Order of two Bloch levels at Z in an orthorhombic lattice with space group P2₁2₁2

A particle in the infinite continuum has H = −∇² + V, with

V = 0.5 C₁ − 0.5 C₂ + 0.8 C₃ + 0.6 C₄
C₁ = cos z
C₂ = cos x sin z
C₃ = cos x cos y cos z
C₄ = sin x sin y sin z

The coordinates are the phases bᵢ·r of the cell's reciprocal basis, so ∇² = ∂x² + 1.5∂y² + 2∂z², with energies in units of ħ²b₁²/2m. Reciprocal vectors G = (h, j, l) have integer entries, and |G|² = h² + 1.5j² + 2l².

At Bloch vector k = (0, 0, 1/2), sector A is even under (x, y, z) → (−x, −y, z) and (−x + π, y + π, −z). Sector B is even under (−x, −y, z), and odd under (−x + π, y + π, −z). Bound their lowest levels, E_A and E_B, and Δ = E_B − E_A.

Bounds are rounded outwards (lower ones down, upper ones up). Percentages, and bounds on Δ for this V, come from the printed numbers.

Term by term V ≥ −(0.5×1 + 0.5×1 + 0.8×1 + 0.6×1) = −2.4, and subdividing the cell proves V ≥ v = −1.4.

Sector A has symmetrized waves of kinetic energy 0.5, 1.5, 2, …, of which 16 are needed.

function | kinetic energy t | mean square
f₁ = cos(z/2) | 0.5 | 1/2
f₂ = cos x sin(z/2) | 1.5 | 1/4
f₃ = cos y sin(z/2) | 2 | 1/4
f₄ = cos x cos y cos(z/2) | 3 | 1/8
f₅ = sin x sin y sin(z/2) | 3 | 1/8
f₆ = cos 2x cos(z/2) | 4.5 | 1/4
f₇ = cos(3z/2) | 4.5 | 1/2
f₈ = cos x sin(3z/2) | 5.5 | 1/4
f₉ = sin 2x sin y cos(z/2) | 6 | 1/8
f₁₀ = cos 2x cos y sin(z/2) | 6 | 1/8
f₁₁ = cos y sin(3z/2) | 6 | 1/4
f₁₂ = cos x cos y cos(3z/2) | 7 | 1/8
f₁₃ = sin x sin y sin(3z/2) | 7 | 1/8
f₁₄ = cos 2x cos(3z/2) | 8.5 | 1/4
f₁₅ = sin 2x sin y cos(3z/2) | 10 | 1/8
f₁₆ = cos 2x cos y sin(3z/2) | 10 | 1/8

C₁f₁ = (1/2) f₁ + (1/2) f₇
C₂f₁ = (1/2) f₂ + (1/2) f₈
C₃f₁ = (1/2) f₄ + (1/2) f₁₂
C₄f₁ = (1/2) f₅ + (1/2) f₁₃
Vf₁ = 0.25 f₁ − 0.25 f₂ + 0.4 f₄ + 0.3 f₅ + 0.25 f₇ − 0.25 f₈ + 0.4 f₁₂ + 0.3 f₁₃
C₁f₂ = −(1/2) f₂ + (1/2) f₈
C₂f₂ = (1/4) f₁ + (1/4) f₆ − (1/4) f₇ − (1/4) f₁₄
C₃f₂ = −(1/4) f₃ − (1/4) f₁₀ + (1/4) f₁₁ + (1/4) f₁₆
C₄f₂ = (1/4) f₉ − (1/4) f₁₅
Vf₂ = −0.125 f₁ − 0.25 f₂ − 0.2 f₃ − 0.125 f₆ + 0.125 f₇ + 0.25 f₈ + 0.15 f₉ − 0.2 f₁₀ + 0.2 f₁₁ + 0.125 f₁₄ − 0.15 f₁₅ + 0.2 f₁₆

So f₁ has energy θ = 0.5 + 0.25 = 0.75, and squared couplings (after normalization) w₂ = 0.25²/2 = 0.03125, w₄ = 0.4²/4 = 0.04, w₅ = 0.3²/4 = 0.0225, w₇ = 0.25² = 0.0625, w₈ = 0.25²/2 = 0.03125, w₁₂ = 0.4²/4 = 0.04 and w₁₃ = 0.3²/4 = 0.0225. Orthogonal to f₁ and f₂, H ≥ t + v ≥ 2 − 1.4 = 0.6. So E = 0.509 is a lower bound if the Schur complement of H − E on f₁ and f₂ is nonnegative. Each other function lowers that by at most the product of its couplings over t + v − E, which leaves 1/2 × [[a, b], [b, c]], with
a = 0.241 − 0.0625/1.091 − 0.0625/2.591 − 0.03125/3.591 − 0.0625/5.091 ≥ 0.1386
c = 0.3705 − 0.02/0.091 − 0.0234375/2.591 − 0.03125/3.591 − 0.035625/4.091 − 0.0078125/6.591 − 0.015625/8.091 ≥ 0.1211
|b| = |−0.125 − 0.03125/2.591 + 0.03125/3.591| ≤ 0.1284
As a > 0 and ac ≥ b², E_A ≥ 0.509. From above, f₁ + u f₂ has energy (0.75 − 0.25 u + 0.625 u²)/(1 + 0.5 u²), and u = 0.45 gives E_A ≤ 0.694.

Sector B starts at t = 0.5, 1.5, 2, …, of which 16 are needed.

function | t | mean square
g₁ = sin(z/2) | 0.5 | 1/2
g₂ = cos x cos(z/2) | 1.5 | 1/4
g₃ = cos y cos(z/2) | 2 | 1/4
g₄ = sin x sin y cos(z/2) | 3 | 1/8
g₅ = cos x cos y sin(z/2) | 3 | 1/8
g₆ = cos 2x sin(z/2) | 4.5 | 1/4
g₇ = sin(3z/2) | 4.5 | 1/2
g₈ = cos x cos(3z/2) | 5.5 | 1/4
g₉ = cos 2x cos y cos(z/2) | 6 | 1/8
g₁₀ = sin 2x sin y sin(z/2) | 6 | 1/8
g₁₁ = cos y cos(3z/2) | 6 | 1/4
g₁₂ = sin x sin y cos(3z/2) | 7 | 1/8
g₁₃ = cos x cos y sin(3z/2) | 7 | 1/8
g₁₄ = cos 2x sin(3z/2) | 8.5 | 1/4
g₁₅ = cos 2x cos y cos(3z/2) | 10 | 1/8
g₁₆ = sin 2x sin y sin(3z/2) | 10 | 1/8

C₁g₁ = −(1/2) g₁ + (1/2) g₇
C₂g₁ = (1/2) g₂ − (1/2) g₈
C₃g₁ = −(1/2) g₅ + (1/2) g₁₃
C₄g₁ = (1/2) g₄ − (1/2) g₁₂
Vg₁ = −0.25 g₁ − 0.25 g₂ + 0.3 g₄ − 0.4 g₅ + 0.25 g₇ + 0.25 g₈ − 0.3 g₁₂ + 0.4 g₁₃
C₁g₂ = (1/2) g₂ + (1/2) g₈
C₂g₂ = (1/4) g₁ + (1/4) g₆ + (1/4) g₇ + (1/4) g₁₄
C₃g₂ = (1/4) g₃ + (1/4) g₉ + (1/4) g₁₁ + (1/4) g₁₅
C₄g₂ = (1/4) g₁₀ + (1/4) g₁₆
Vg₂ = −0.125 g₁ + 0.25 g₂ + 0.2 g₃ − 0.125 g₆ − 0.125 g₇ + 0.25 g₈ + 0.2 g₉ + 0.15 g₁₀ + 0.2 g₁₁ − 0.125 g₁₄ + 0.2 g₁₅ + 0.15 g₁₆

Here θ = 0.5 − 0.25 = 0.25, and w₂ = 0.25²/2 = 0.03125, w₄ = 0.3²/4 = 0.0225, w₅ = 0.4²/4 = 0.04, w₇ = 0.25² = 0.0625, w₈ = 0.25²/2 = 0.03125, w₁₂ = 0.3²/4 = 0.0225 and w₁₃ = 0.4²/4 = 0.04. Keeping g₁ and g₂, with E = 0.145 below 2 − 1.4:
a = 0.105 − 0.0625/1.455 − 0.0625/2.955 − 0.03125/3.955 − 0.0625/5.455 ≥ 0.0215
c = 0.8025 − 0.02/0.455 − 0.0234375/2.955 − 0.03125/3.955 − 0.035625/4.455 − 0.0078125/6.955 − 0.015625/8.455 ≥ 0.7317
|b| = |−0.125 + 0.03125/2.955 − 0.03125/3.955| ≤ 0.1224
As a > 0 and ac ≥ b², E_B ≥ 0.145. From above, g₁ + u g₂ has energy (0.25 − 0.25 u + 0.875 u²)/(1 + 0.5 u²), and u = 0.16 gives E_B ≤ 0.230.

So far −0.549 ≤ Δ ≤ −0.279, which already puts B lower. Now let P project on a sector's n functions of least kinetic energy, listed above or not. Ritz's upper bound ignores the rest. Schur's lower bound keeps the couplings to them, but lowers V to −1.4 among them. Aronszajn's lowers W = V + 1.4 ≥ 0 to WP(PWP)⁻¹PW, and also bounds the second level, which Temple's inequality needs.

sector | n | Ritz (upper) | Schur | Aronszajn | Temple | (upper − best lower)/splitting | time
A | 1 | 0.75 | 0.04 | 0.07 | no bound | 148% | 4 ms
A | 3 | 0.691 | 0.586 | 0.593 | 0.190 | 21% | 4 ms
A | 7 | 0.646 | 0.630 | 0.631 | 0.505 | 3.3% | 5 ms
A | 16 | 0.63496 | 0.63402 | 0.63404 | 0.62024 | 0.20% | 5 ms
A | 40 | 0.6341624 | 0.6341538 | 0.6341539 | 0.6339004 | 0.0018% | 9 ms
B | 1 | 0.25 | −0.05 | −0.02 | −3.89 | 59% | 4 ms
B | 3 | 0.230 | 0.147 | 0.152 | 0.065 | 17% | 5 ms
B | 7 | 0.194 | 0.168 | 0.169 | 0.112 | 5.4% | 5 ms
B | 16 | 0.17468 | 0.17436 | 0.17436 | 0.17249 | 0.070% | 6 ms
B | 40 | 0.174411 | 0.174395 | 0.174395 | 0.174238 | 0.0035% | 9 ms
B | 90 | 0.17439649 | 0.17439644 | 0.17439644 | 0.17439575 | 1.1×10⁻⁵% | 20 ms

Hence −0.45976596 ≤ Δ ≤ −0.45975741, and B is lower. Among all the levels at this k (uncertified), E_A is band 2 and E_B is band 1.

First-order perturbation theory gives Δ = −0.5. Second order gives 0.75 − 0.03125/1 − 0.0625/2.5 − 0.0625/4 − 0.03125/5 − 0.0625/6.5 ≈ 0.6623 for A, which is provably too high, by about 6.1% of |Δ|. For B it gives 0.25 − 0.03125/1 − 0.0625/2.5 − 0.0625/4 − 0.03125/5 − 0.0625/6.5 ≈ 0.1623, which is provably too low, by about 2.6% of |Δ|.

With λV in place of V, second order predicts Δ ≈ −0.5 λ.

λ | predicted | certified Δ
−1 | 0.500 | [0.459, 0.460]
0.25 | −0.125 | [−0.125, −0.124]
0.5 | −0.250 | [−0.246, −0.245]
1 | −0.500 | [−0.460, −0.459]
2 | −1.00 | [−0.613, −0.612]
4 | −2.00 | [−0.405, −0.404]